The vorticity at which a superconducting disc nucleates in a non-uniform field

The linearized Ginzburg–Landau operator H = (−i∇ − A)² acts on the continuum disc r < 1, with ∂ψ/∂r = −½ψ at r = 1. The field is B = 4 + 12r², plus a line of 0.5 flux quanta at the centre, where ψ vanishes, so A_φ = 0.5/r + 2r + 3r³. Which angular factor e^(imφ) has the lowest level E, and what is E?

Bounds are rounded outwards (lower ones down, upper ones up). Gaps come from the printed numbers.

The enclosed flux is Φ = 0.5 + 2r² + 3r⁴ quanta, and sector m has the potential (m − Φ)²/r². Since 0.5 ≤ Φ ≤ 5.5, any m < 0 or m > 6 has a higher potential everywhere than the nearer of those two, and can't be lowest. Put x = r² and write the radial function as r^|m − 0.5| f(x). For f > 0 obeying the boundary conditions, a sector's lowest level lies within the range of Hf/f (Barta). When its numerator and denominator are expanded in x^j(1 − x)^(n − j), with n the larger degree, Hf/f is a weighted mean of the ratios of their coefficients. Numerical solutions suggest separating the sectors at 6.277.

m = 2: Hf = −4x f″ − 10f′ − (6 + 5x − 12x² − 9x³)f, with f′(1) = −f(1).
  f = 484 − 594x + 175x² + 119x³ − 50x⁴ − 37x⁵ + 34x⁶ − 9x⁷ + x⁸, f′ = −594 + 350x + 357x² − 200x³ − 185x⁴ + 204x⁵ − 63x⁶ + 8x⁷,
  Hf/f = (3036 − 3756x + 1302x² + 39x³ + 1269x⁴ − 2645x⁵ + 2594x⁶ − 1314x⁷ + 114x⁸ + 193x⁹ − 69x¹⁰ + 9x¹¹)/(484 − 594x + 175x² + 119x³ − 50x⁴ − 37x⁵ + 34x⁶ − 9x⁷ + x⁸).
The ratios are 3036/484 ≈ 6.2727, 29640/4730 ≈ 6.2664, 130722/20855 ≈ 6.2681, 343677/54824 ≈ 6.2687, 599613/95642 ≈ 6.2693, 730570/116513 ≈ 6.2703, 635729/101396 ≈ 6.2698, 396298/63216 ≈ 6.2690, 174085/27759 ≈ 6.2713, 51489/8206 ≈ 6.2746, 9252/1476 ≈ 6.2683, 772/123 ≈ 6.2764, all below 6.277.

m = 0: Hf = −4x f″ − 6f′ + (2 + 7x + 12x² + 9x³)f, with f′(1) = −½f(1).
  f = 4 − 3x + x², f′ = −3 + 2x,
  Hf/f = (26 + 2x + 29x² + 7x³ − 15x⁴ + 9x⁵)/(4 − 3x + x²).
The ratios are 26/4 ≈ 6.50, 132/17 ≈ 7.76, 297/29 ≈ 10.24, 366/25 ≈ 14.64, 224/11 ≈ 20.36, 58/2 ≈ 29.00, all above 6.277.

m = 1: Hf = −4x f″ − 6f′ − (2 − x − 12x² − 9x³)f, with f′(1) = −½f(1).
  f = 550 − 759x + 342x² + 68x³ − 47x⁴ − 48x⁵ + 59x⁶ − 24x⁷ + 5x⁸, f′ = −759 + 684x + 204x² − 188x³ − 240x⁴ + 354x⁵ − 168x⁶ + 40x⁷,
  Hf/f = (3454 − 4772x + 2301x² − 568x³ + 2715x⁴ − 5261x⁵ + 4922x⁶ − 2252x⁷ + 242x⁸ + 248x⁹ − 156x¹⁰ + 45x¹¹)/(550 − 759x + 342x² + 68x³ − 47x⁴ − 48x⁵ + 59x⁶ − 24x⁷ + 5x⁸).
The ratios are 3454/550 ≈ 6.280, 33222/5291 ≈ 6.279, 144551/23002 ≈ 6.284, 375311/59741 ≈ 6.282, 648187/103229 ≈ 6.279, 784752/124965 ≈ 6.280, 681693/108516 ≈ 6.282, 426334/67868 ≈ 6.282, 189005/30100 ≈ 6.279, 56944/9065 ≈ 6.282, 10546/1679 ≈ 6.281, 918/146 ≈ 6.288, all above 6.277.

m = 3: Hf = −4x f″ − 14f′ − (10 + 11x − 12x² − 9x³)f, with f′(1) = −(3/2)f(1).
  f = 18 − 21x + 4x² + 5x³ − 2x⁴, f′ = −21 + 8x + 15x² − 8x³,
  Hf/f = (114 − 132x + 77x² + 24x³ − 176x⁴ + 118x⁵ + 21x⁶ − 18x⁷)/(18 − 21x + 4x² + 5x³ − 2x⁴).
The ratios are 114/18 ≈ 6.33, 666/105 ≈ 6.34, 1679/256 ≈ 6.56, 2419/340 ≈ 7.11, 2040/268 ≈ 7.61, 918/127 ≈ 7.23, 216/34 ≈ 6.35, 28/4 ≈ 7.00, all above 6.277.

m = 4: Hf = −4x f″ − 18f′ − (14 + 17x − 12x² − 9x³)f, with f′(1) = −2f(1).
  f = 6 − 9x + 5x² − x³, f′ = −9 + 10x − 3x²,
  Hf/f = (78 − 196x + 233x² − 125x³ − 4x⁴ + 33x⁵ − 9x⁶)/(6 − 9x + 5x² − x³).
The ratios are 78/6 ≈ 13.00, 272/27 ≈ 10.07, 423/50 ≈ 8.46, 407/49 ≈ 8.31, 229/27 ≈ 8.48, 70/8 ≈ 8.75, 10/1 ≈ 10.00, all above 6.277.

m = 5: Hf = −4x f″ − 22f′ − (18 + 23x − 12x² − 9x³)f, with f′(1) = −(5/2)f(1).
  f = 12 − 15x + 5x², f′ = −15 + 10x,
  Hf/f = (114 − 266x + 399x² − 187x³ − 75x⁴ + 45x⁵)/(12 − 15x + 5x²).
The ratios are 114/12 ≈ 9.50, 304/45 ≈ 6.76, 475/65 ≈ 7.31, 554/45 ≈ 12.31, 254/15 ≈ 16.93, 30/2 ≈ 15.00, all above 6.277.

m = 6: Hf = −4x f″ − 26f′ − (22 + 29x − 12x² − 9x³)f, with f′(1) = −3f(1).
  f = 7 − 9x + 3x², f′ = −9 + 6x,
  Hf/f = (80 − 185x + 279x² − 132x³ − 45x⁴ + 27x⁵)/(7 − 9x + 3x²).
The ratios are 80/7 ≈ 11.43, 215/26 ≈ 8.27, 339/37 ≈ 9.16, 395/25 ≈ 15.80, 188/8 ≈ 23.50, 24/1 ≈ 24.00, all above 6.277.

So the ground state has m = 2. Polynomials fitted to flatten Hf/f about the numerical energies, checked exactly, for it and for m = 1, which lies about 0.0109 higher:
degree | E ≥ | E ≤ | m = 1 level ≥ | ≤ | E's gap/splitting | seconds
3 | 5.96 | 6.68 | 6.06 | 6.52 | 66 | 0.01
4 | 6.15 | 6.40 | 6.13 | 6.46 | 23 | 0.01
6 | 6.2685 | 6.2722 | 6.2806 | 6.2819 | 0.34 | 0.02
8 | 6.270271 | 6.270365 | 6.28114 | 6.28129 | 0.0086 | 0.02
11 | 6.27031801 | 6.27031815 | 6.28121605 | 6.28121634 | 1.3e-5 | 0.03
15 | 6.270318078370 | 6.270318078381 | 6.281216195148 | 6.281216195175 | 1.0e-9 | 0.07

The candidate sectors' lowest levels are about 12.561 (m = 0), 6.2812 (m = 1), 6.2703 (m = 2), 6.933 (m = 3), 9.042 (m = 4), 12.912 (m = 5) and 18.688 (m = 6).

The lowest sector as B is scaled, with the flux line fixed:
factor | m | lower | upper
0.3 | 1 | 2.1770 | 2.1771
0.55 | 1 | 3.0572 | 3.0573
0.85 | 1 | 5.0754 | 5.0755
1 | 2 | 6.2703 | 6.2704
1.1 | 2 | 7.0613 | 7.0614